Euler–Rayleigh sums for a finite-range well in two dimensions

(a) A particle in two dimensions has H = p² − λv, with ħ = 1, v = 1 + r³ for r < 1 and v = 0 beyond. Enclose the coupling λ₁ above which it has a negative level with angular momentum ℓ = 1. Also bound the next such coupling λ₂ with the same symmetry.
(b) As in (a), with ℓ = 2.
(c) As in (a), with ℓ = 3.

Bounds are rounded outwards (lower ones down, upper ones up). Gaps and percentages come from the rounded numbers as printed.

(a) Writing ψ = re^(iθ)f(r) makes f a radial function in 4 dimensions, with ∇²f = f″ + 3f′/r and weight r³. At zero energy f ∝ 1/r² outside, so f′(1) = −2f(1). The regular solution of −∇²f = λvf is Σ(−λ)ᵏfₖ, with f₀ = 1, and each rⁿ in vfₖ puts rⁿ⁺²/((n + 2)(n + 4)) into fₖ₊₁. With cₖ = fₖ(1) + fₖ′(1)/2, Σ(−λ)ᵏcₖ is entire of order ½ and equals Π(1 − λ/λⱼ). Newton's identities give sₖ = Σλⱼ⁻ᵏ, and sₖ^(−1/k) < λ₁ < sₖ₋₁/sₖ.

Order 1:
  f₁ = r²/8 + r⁵/35
  c₁ = 1/4 + 1/10 = 7/20
  s₁ = c₁ = 7/20
so λ₁ ≥ 2.85.

Order 2:
  f₂ = r⁴/192 + 43r⁷/17640 + r¹⁰/4200
  c₂ = 1/64 + 43/3920 + 1/700 = 2197/78400
  s₂ = c₁s₁ − 2c₂ = 49/400 − 2197/39200 = 521/7840
so λ₁ ≥ 3.879 and λ₁ ≤ 5.267.

Order 3:
  f₃ = r⁶/9216 + 1079r⁹/13970880 + 59r¹²/3704400 + r¹⁵/1071000
  c₃ = 1/2304 + 1079/2540160 + 59/529200 + 1/126000 = 17749/18144000
  s₃ = c₁s₂ − c₂s₁ + 3c₃ = 521/22400 − 2197/224000 + 17749/6048000 = 991/60480
so λ₁ ≥ 3.9371 and λ₁ ≤ 4.0557.

So 3.9371 ≤ λ₁ ≤ 4.0557, a gap of 3.0% of λ₁ itself. Numerically (uncertified) λ₁ ≈ 3.94331. On the same scale the lower bounds 2.8500, 3.8790 and 3.9371 miss it by 28%, 1.6% and 0.16%, and the upper bounds 5.2670 and 4.0557 by 34% and 2.9%.

Removing the first term from s₂, which works best, gives λ₂ ≥ (521/7840 − 1/4.0557²)^(−1/2) ≥ 13.2, against about 24.1 (uncertified).

(b) Writing ψ = r²e^(2iθ)f(r) makes f a radial function in 6 dimensions, with ∇²f = f″ + 5f′/r and weight r⁵. At zero energy f ∝ 1/r⁴ outside, so f′(1) = −4f(1). The regular solution of −∇²f = λvf is Σ(−λ)ᵏfₖ, with f₀ = 1, and each rⁿ in vfₖ puts rⁿ⁺²/((n + 2)(n + 6)) into fₖ₊₁. With cₖ = fₖ(1) + fₖ′(1)/4, Σ(−λ)ᵏcₖ is entire of order ½ and equals Π(1 − λ/λⱼ).

Order 1:
  f₁ = r²/12 + r⁵/45
  c₁ = 1/8 + 1/20 = 7/40
  s₁ = c₁ = 7/40
so λ₁ ≥ 5.71.

Order 2:
  f₂ = r⁴/384 + 19r⁷/13860 + r¹⁰/6300
  c₂ = 1/192 + 19/5040 + 1/1800 = 961/100800
  s₂ = c₁s₁ − 2c₂ = 49/1600 − 961/50400 = 233/20160
so λ₁ ≥ 9.3 and λ₁ ≤ 15.15.

Order 3:
  f₃ = r⁶/23040 + 1763r⁹/51891840 + 53r¹²/6652800 + r¹⁵/1795500
  c₃ = 1/9216 + 1763/15966720 + 53/1663200 + 1/378000 = 202327/798336000
  s₃ = c₁s₂ − c₂s₁ + 3c₃ = 233/115200 − 961/576000 + 202327/266112000 = 11863/10644480
so λ₁ ≥ 9.645 and λ₁ ≤ 10.371.

So 9.645 ≤ λ₁ ≤ 10.371, a gap of 7.5% of λ₁ itself. Numerically (uncertified) λ₁ ≈ 9.7054. On the same scale the lower bounds 5.710, 9.300 and 9.645 miss it by 41%, 4.2% and 0.62%, and the upper bounds 15.150 and 10.371 by 56% and 6.9%.

Removing the first term from s₂, which works best, gives λ₂ ≥ (233/20160 − 1/10.371²)^(−1/2) ≥ 21, against about 38.0 (uncertified).

(c) Writing ψ = r³e^(3iθ)f(r) makes f a radial function in 8 dimensions, with ∇²f = f″ + 7f′/r and weight r⁷. At zero energy f ∝ 1/r⁶ outside, so f′(1) = −6f(1). The regular solution of −∇²f = λvf is Σ(−λ)ᵏfₖ, with f₀ = 1, and each rⁿ in vfₖ puts rⁿ⁺²/((n + 2)(n + 8)) into fₖ₊₁. With cₖ = fₖ(1) + fₖ′(1)/6, Σ(−λ)ᵏcₖ is entire of order ½ and equals Π(1 − λ/λⱼ).

Order 1:
  f₁ = r²/16 + r⁵/55
  c₁ = 1/12 + 1/30 = 7/60
  s₁ = c₁ = 7/60
so λ₁ ≥ 8.57.

Order 2:
  f₂ = r⁴/640 + 71r⁷/80080 + r¹⁰/8800
  c₂ = 1/384 + 71/36960 + 1/3300 = 3569/739200
  s₂ = c₁s₁ − 2c₂ = 49/3600 − 3569/369600 = 877/221760
so λ₁ ≥ 15.9 and λ₁ ≤ 29.6.

Order 3:
  f₃ = r⁶/46080 + 523r⁹/28828800 + 89r¹²/19219200 + r¹⁵/2772000
  c₃ = 1/23040 + 523/11531520 + 89/6406400 + 1/792000 = 951/9152000
  s₃ = c₁s₂ − c₂s₁ + 3c₃ = 877/1900800 − 3569/6336000 + 2853/9152000 = 1037/4942080
so λ₁ ≥ 16.82 and λ₁ ≤ 18.85.

So 16.82 ≤ λ₁ ≤ 18.85, a gap of 12% of λ₁ itself. Numerically (uncertified) λ₁ ≈ 17.040. On the same scale the lower bounds 8.57, 15.90 and 16.82 miss it by 50%, 6.7% and 1.3%, and the upper bounds 29.60 and 18.85 by 74% and 11%.

Removing the first term from s₂, which works best, gives λ₂ ≥ (877/221760 − 1/18.85²)^(−1/2) ≥ 29.6, against about 53.4 (uncertified).